Band bottom of a base-centred orthorhombic array of antidots with space group Cmcm

A particle in the infinite continuum has H = −∇²/(4π²) + V. The cell is spanned by perpendicular vectors of lengths 1, 0.8 and 1.25, with the extra translation (1/2, 1/2, 0). With centres in fractional coordinates, V = 0.8 in balls of radius 0.29 centred at (0, 0.4, 3/4) and (0, 0.6, 1/4); and V = 0 elsewhere. Bound its least energy E₀.

Bounds are rounded outwards (lower ones down, upper ones up), and each term in a sum's upper bound is rounded up. Percentage widths come from the printed numbers.

The balls fill f = 4×(4π/3)×0.29³ ≈ 0.4086416 of the cell. So ⟨V⟩ ≈ 0.326913, its variance is σ² ≈ 0.15466, and 0 ≤ E₀ ≤ 0.3270. Wave vectors are listed in the reciprocal basis, so exp(2πi G·r) is periodic for integers G = (h, j, l) with h + j even, and |G|² = h² + 1.5625j² + 0.64l². The ground state is periodic, and every wave but the constant has kinetic energy t = |G|² ≥ 0.64. Temple's bound is ⟨V⟩ − σ²/(0.64 − ⟨V⟩) ≥ −0.168, no better than min V. Capping all those t at 0.64 lowers H to 0.64 + V minus 0.64 times the projector on the constant. So E is a lower bound if 0.64 + V − E is positive, with harmonic mean at least 0.64. At E = 0.1639 that mean is 1/(0.4086416/1.2761 + 0.5913584/0.4761) ≈ 0.64008.

The Fourier coefficients are V(G) = V f F S, where F = 3(sin x − x cos x)/x³ at x = 2π|G| × radius, and S is the mean of exp(−2πi G·r) over the centres. Let w sum |V(G)|² over a set of equivalent G, so that by Parseval the w total σ². Among the first shells, it vanishes for (0, 0, 1), (2, 0, 1) and (0, 0, 3). Off the constant, H ≥ t, so by the Schur complement any E below 0.64 with Σ w/(t − E) ≤ ⟨V⟩ − E is a lower bound. Try E = 0.2781, with F and w calculated from unrounded values:

G | count | t | x | F | S | w | w/(t − 0.2781) ≤
(0, 0, 2) | 2 | 2.56 | 2.92 | 0.371 | −1 | 0.02944 | 0.01291
(1, 1, 0) | 4 | 2.5625 | 2.92 | 0.371 | −0.809 | 0.03845 | 0.01684
(1, 1, 1) | 8 | 3.2025 | 3.26 | 0.270 | 0.588 | 0.02151 | 0.00736
(2, 0, 0) | 2 | 4 | 3.64 | 0.168 | 1 | 0.00604 | 0.00163
(1, 1, 2) | 8 | 5.1225 | 4.12 | 0.062 | 0.809 | 0.00217 | 0.00045

The remaining 0.05705, or 37% of σ², has t ≥ 6.25 and adds at most 0.00956. The total, 0.04875, is under ⟨V⟩ − E ≥ 0.04881, so E₀ ≥ 0.2781, which beats 0.1639.

Now keep all waves below t = Λ, and write [g] for a function's matrix in them. Schur's bound subtracts ([V²] − [V]²)/(Λ − E) from [V]. Capping the kinetic energy at Λ replaces [V] by [1/(Λ + V − E)]⁻¹ − Λ + E, since a positive g is at least [1/g]⁻¹. Either way, E is a lower bound if t plus that matrix has no eigenvalue below E.

waves | Λ | Ritz (upper) | Schur | capped | width/(⟨V⟩ − E₀) | time
1 | 0.640 | 0.33 | 0.06 | 0.16 | 475% | 4 ms
17 | 4 | 0.296 | 0.278 | 0.280 | 45% | 5 ms
43 | 8.32 | 0.2937 | 0.2866 | 0.2871 | 18% | 8 ms
157 | 17.6 | 0.2917 | 0.2897 | 0.2897 | 5.6% | 41 ms
399 | 33.3 | 0.29122 | 0.29053 | 0.29054 | 1.9% | 0.3 s
979 | 61.6 | 0.29110 | 0.29081 | 0.29081 | 0.81% | 3.1 s

So 0.29081 ≤ E₀ ≤ 0.29110. The table's percentages take ⟨V⟩ − E₀ as 0.035813. From 157 waves on, the width falls about as Λ^−1.5. The Ritz state has kinetic energy 0.034, and 32% of its weight in the balls, which fill 41%.

Second-order perturbation theory has Σw/t ≈ 0.01150 + 0.01500 + 0.00672 + 0.00151 + 0.00042, plus at most 0.00913. Its energy, in [0.2826, 0.2918], isn't placed on either side of E₀ by these bounds.

At other strengths:

V scaled by | ⟨V⟩ | capped, one wave | E₀ from 399 waves
−1 | −0.3269 | −0.5444 | [−0.36660, −0.36590]
0.25 | 0.0817 | 0.0677 | [0.07935, 0.07941]
1 | 0.3269 | 0.1639 | [0.29054, 0.29122]
4 | 1.3077 | 0.2319 | [0.8377, 0.8463]